Keeping one direction of a positive remainder for a sum of exponentials

(a) A particle in three dimensions has H = −∇² + V with V = −12e^(−r) − 16e^(−3r) (ħ²/2m = 1). E₀ is its lowest energy. Compare V with a solvable potential, then improve that bound by the Cauchy–Schwarz inequality.
(b) As in (a), with V = −60e^(−r) − 16e^(−3r).

Bounds are rounded outwards (lower ones down, upper ones up). Percentages come from the rounded numbers as printed.

(a) The ground state has no node, so work among s states. On u = rψ, with u(0) = 0, H acts as −u″ + Vu. Put z = 1 − e^(−r) ∈ (0, 1), so that z′ = 1 − z and V = −28 + 60z − 48z² + 16z³.

With the Hulthén potential V₀ = −5/z, H₀ has levels eₙ = −(5 + (n + 1)²)²/(2n + 2)² while (n + 1)² < 5, and a continuum from −5. It has φ = z e^(−2r) at energy e₀ = −9 and a gap Δ = 63/16 above it. The remainder P = V − V₀ − 4/3 is nonnegative,
  z(V − V₀ − 4/3) = 5 − 88z/3 + 60z² − 48z³ + 16z⁴ = 16(z − 1/2)²(1 − z)² + 8(z − 1/3)² + 1/9 ≥ 0
and dropping it gives E₀ ≥ −9 + 4/3 = −23/3.

Keep instead P ≥ |Pφ⟩⟨Pφ|/⟨P⟩ and H₀ ≥ e₀ + Δ(1 − |φ⟩⟨φ|). Their sum exceeds e₀ by at least the lower eigenvalue δ of a 2 × 2 matrix on the span of φ and Pφ, with trace Δ + ⟨P²⟩/⟨P⟩ and determinant Δ⟨P⟩. Averaging over the normalized φ², ⟨zⁿ⁺¹⟩/⟨zⁿ⟩ = (n + 3)/(n + 7), so ⟨1/z²⟩ = 15, ⟨1/z⟩ = 3, ⟨z⟩ = 3/7, ⟨z²⟩ = 3/14, ⟨z³⟩ = 5/42, ⟨z⁴⟩ = 1/14, ⟨z⁵⟩ = 1/22 and ⟨z⁶⟩ = 1/33. Then
  ⟨P⟩ = ⟨5/z − 88/3 + 60z − 48z² + 16z³⟩ = 15 − 88/3 + 180/7 − 72/7 + 40/21 = 3
  ⟨P²⟩ = ⟨25/z² − 880/(3z) + 13144/9 − 4000z + 6576z² − 20096z³/3 + 4224z⁴ − 1536z⁵ + 256z⁶⟩ = 375 − 880 + 13144/9 − 12000/7 + 9864/7 − 50240/63 + 2112/7 − 768/11 + 256/33 = 9157/99
  trace = 63/16 + (9157/99)/3 = 165223/4752 and determinant = 189/16
so E₀ ≥ −23/3 + δ = −23/3 + 165223/9504 − √((165223/9504)² − 189/16) > −7.33. From above, φ itself gives E₀ ≤ −23/3 + 3 = −14/3 < −4.66.

Take u = (1 + 2z)φ with φ = z e^(−2r), so that u′/φ = 1/z + 1 − 8z. With the same moments,
  norm = ⟨1 + 4z + 4z²⟩ = 1 + 12/7 + 6/7 = 25/7
  kinetic = ⟨1/z² + 2/z − 15 − 16z + 64z²⟩ = 15 + 6 − 15 − 48/7 + 96/7 = 90/7
  potential = ⟨−28 − 52z + 80z² + 64z³ − 128z⁴ + 64z⁵⟩ = −28 − 156/7 + 120/7 + 160/21 − 64/7 + 32/11 = −1048/33
and E₀ ≤ (90/7 − 1048/33)/(25/7) = −4366/825 < −5.29.

So −7.33 ≤ E₀ ≤ −5.29, a gap of 38% of the binding energy. Numerically (uncertified) E₀ ≈ −5.313. On the same scale the lower bounds −7.67 and −7.33 miss it by 44% and 38%, and the upper bounds −4.66 and −5.29 by 12% and 0.43%. The projection recovers 14% of what dropping P lost.

(b) Put z = 1 − e^(−r) ∈ (0, 1), so that z′ = 1 − z and V = −76 + 108z − 48z² + 16z³.

With the Hulthén potential V₀ = −5/z, H₀ has levels eₙ = −(5 + (n + 1)²)²/(2n + 2)² while (n + 1)² < 5, and a continuum from −5. It has φ = z e^(−2r) at energy e₀ = −9 and a gap Δ = 63/16 above it. The remainder P = V − V₀ + 32 is nonnegative,
  z(V − V₀ + 32) = 5 − 44z + 108z² − 48z³ + 16z⁴ = 16(z² − 3z/2 + 1/4)² + 64(z − 1/4)² ≥ 0
and dropping it gives E₀ ≥ −9 − 32 = −41.

Averaging over the normalized φ², ⟨zⁿ⁺¹⟩/⟨zⁿ⟩ = (n + 3)/(n + 7), so ⟨1/z²⟩ = 15, ⟨1/z⟩ = 3, ⟨z⟩ = 3/7, ⟨z²⟩ = 3/14, ⟨z³⟩ = 5/42, ⟨z⁴⟩ = 1/14, ⟨z⁵⟩ = 1/22 and ⟨z⁶⟩ = 1/33. Then
  ⟨P⟩ = ⟨5/z − 44 + 108z − 48z² + 16z³⟩ = 15 − 44 + 324/7 − 72/7 + 40/21 = 187/21
  ⟨P²⟩ = ⟨25/z² − 440/z + 3016 − 9984z + 16048z² − 11776z³ + 5760z⁴ − 1536z⁵ + 256z⁶⟩ = 375 − 1320 + 3016 − 29952/7 + 24072/7 − 29440/21 + 2880/7 − 768/11 + 256/33 = 41225/231
  trace = 63/16 + (41225/231)/(187/21) = 46423/1936 and determinant = 561/16
so E₀ ≥ −41 + δ = −41 + 46423/3872 − √((46423/3872)² − 561/16) > −39.44. From above, φ itself gives E₀ ≤ −41 + 187/21 = −674/21 < −32.09.

Take u = (1 + 8z)φ with φ = z e^(−9r/2), so that u′/φ = 1/z + 21/2 − 52z. Averaging over the normalized φ², ⟨zⁿ⁺¹⟩/⟨zⁿ⟩ = (n + 3)/(n + 12), so ⟨1/z²⟩ = 55, ⟨1/z⟩ = 11/2, ⟨z⟩ = 1/4, ⟨z²⟩ = 1/13, ⟨z³⟩ = 5/182, ⟨z⁴⟩ = 1/91 and ⟨z⁵⟩ = 1/208. Then
  norm = ⟨1 + 16z + 64z²⟩ = 1 + 4 + 64/13 = 129/13
  kinetic = ⟨1/z² + 21/z + 25/4 − 1092z + 2704z²⟩ = 55 + 231/2 + 25/4 − 273 + 208 = 447/4
  potential = ⟨−76 − 1108z − 3184z² + 6160z³ − 2816z⁴ + 1024z⁵⟩ = −76 − 277 − 3184/13 + 2200/13 − 2816/91 + 64/13 = −3183/7
and E₀ ≤ (447/4 − 3183/7)/(129/13) = −41613/1204 < −34.56.

So −39.44 ≤ E₀ ≤ −34.56, a gap of 14% of the binding energy. Numerically (uncertified) E₀ ≈ −34.664. On the same scale the lower bounds −41.00 and −39.44 miss it by 18% and 14%, and the upper bounds −32.09 and −34.56 by 7.4% and 0.30%. The projection recovers 25% of what dropping P lost. Temple's inequality can't use this φ and this gap, because ⟨P⟩ ≥ Δ.